Si–H stretches of chloro(ethyl)silane with 4 quanta

In chloro(ethyl)silane (SMILES CC[SiH2]Cl), with the dihedral Cl–Si–C–C near 180°, take 2 Si–H bonds that share their Si atom, namely those of the SiH₂ group, and no other motion. With Δrᵢ a bond's extension and Morse parameters a = 1.48 Å⁻¹, let xᵢ = aᵢΔrᵢ ∈ ℝ, pᵢ = −i∂/∂xᵢ and yᵢ = 1 − exp(−xᵢ). Masses, angles and B3LYP/def2-SVP force constants, rounded, give in cm⁻¹

H = 38(p₁² + p₂²) − 0.86p₁p₂ + 32900(y₁² + y₂²) + 650y₁y₂.

With eigenvalues E₀ ≤ E₁ ≤ … counted by multiplicity, enclose the cluster E₁₀ to E₁₄, in which the bonds share 4 quanta. All claims are about this model, not about experiment.

Bounds, including derived ones and the highest Ritz value, are rounded outwards (lower ones down, upper ones up), and the fraction paid for each cross term is rounded up. Percentages come from the printed numbers.

Uncoupled, the Morse levels are 2236.247(v + ½) − 38(v + ½)². In products of those states the cluster's diagonal energies are 10403.9 for |40⟩, |04⟩; 10634.2 for |31⟩, |13⟩; 10710.9 for |22⟩. Moving one quantum gives elements such as ⟨40|H|31⟩ = −2.8 and ⟨31|H|22⟩ = −3.4; for harmonic bonds 1 and 2 with a single quantum it would be −0.43·29.42 + 325/29.42 = −1.6, where 29.42 is √(32900/38). The eigenvalues of this block are the usual local-mode estimate, and are not bounds.

To count levels, pay for each cross term out of its two squares (2|ab| ≤ a² + b²). That leaves 0.988 of the pᵢ² terms and 0.99 of the yᵢ² terms, so H is at least a sum of Morse oscillators with levels 2211.647(v + ½) − 37.544(v + ½)². It gives E₁₀ ≥ 10288.5, which is 115 too low. But it has just 15 states with at most 4 quanta, and the lowest of the others, |05⟩, proves E₁₅ ≥ 12124.7.

That is 1413 above the highest Ritz value in those 15 products, 10711.77, so Temple's inequality, with that Ritz vector's variance, gives E₁₄ ≥ 10708.57. For the other levels it would divide by spacings inside the cluster. Lehmann's method needs only the outer gap: if (H − λ)(H − 12124.7) is negative on a j-dimensional space, then E_(15−j) > λ. The table gives the distance between Lehmann's and Ritz's bounds before rounding (but with their floating-point margins), for three levels and for the widest in the cluster, which is also given relative to the cluster's spread of 307.

quanta in the basis | functions | E₀ | E₁₀ | E₁₄ | widest | widest/spread | time
≤ 4 | 15 | 1.7×10⁻⁵ | 1.5 | 3.2 | 3.2 | 1.0% | 20 ms
≤ 6 | 28 | 2.5×10⁻⁷ | 0.20 | 0.41 | 0.41 | 0.13% | 20 ms
≤ 8 | 45 | 1.3×10⁻⁷ | 0.0037 | 0.0054 | 0.0066 | 0.0021% | 30 ms
≤ 10 | 66 | 1.5×10⁻⁷ | 0.00012 | 0.00011 | 0.00013 | 4.2×10⁻⁵% | 40 ms

The best enclosures are 2217.30996 ≤ E₀ ≤ 2217.30997 and the following. The last column is the Ritz state's weight on products with all quanta in one bond, uncertified.

level | enclosure | block's eigenvalue | which is | weight
E₁₀ | [10403.2585, 10403.2587] | 10403.889 | too high | 1.00
E₁₁ | [10403.2593, 10403.2595] | 10403.890 | too high | 1.00
E₁₂ | [10633.1404, 10633.1406] | 10633.754 | too high | 0.0002
E₁₃ | [10633.7496, 10633.7499] | 10634.359 | too high | 0.0001
E₁₄ | [10710.6304, 10710.6306] | 10711.233 | too high | 1×10⁻¹⁰

The same calculation encloses the lower clusters. The lowest 2 levels of a cluster span [3.0539, 3.0540] with 1 quantum, [0.21928, 0.21930] with 2, [0.012720, 0.012740] with 3 and [0.00060, 0.00100] with 4. So for these Si–H bonds the span provably shrinks from 1 to 4 quanta.

Gaps and ratios use the printed bounds unless stated. Intermediate decimals and uncertified values are each rounded from full precision.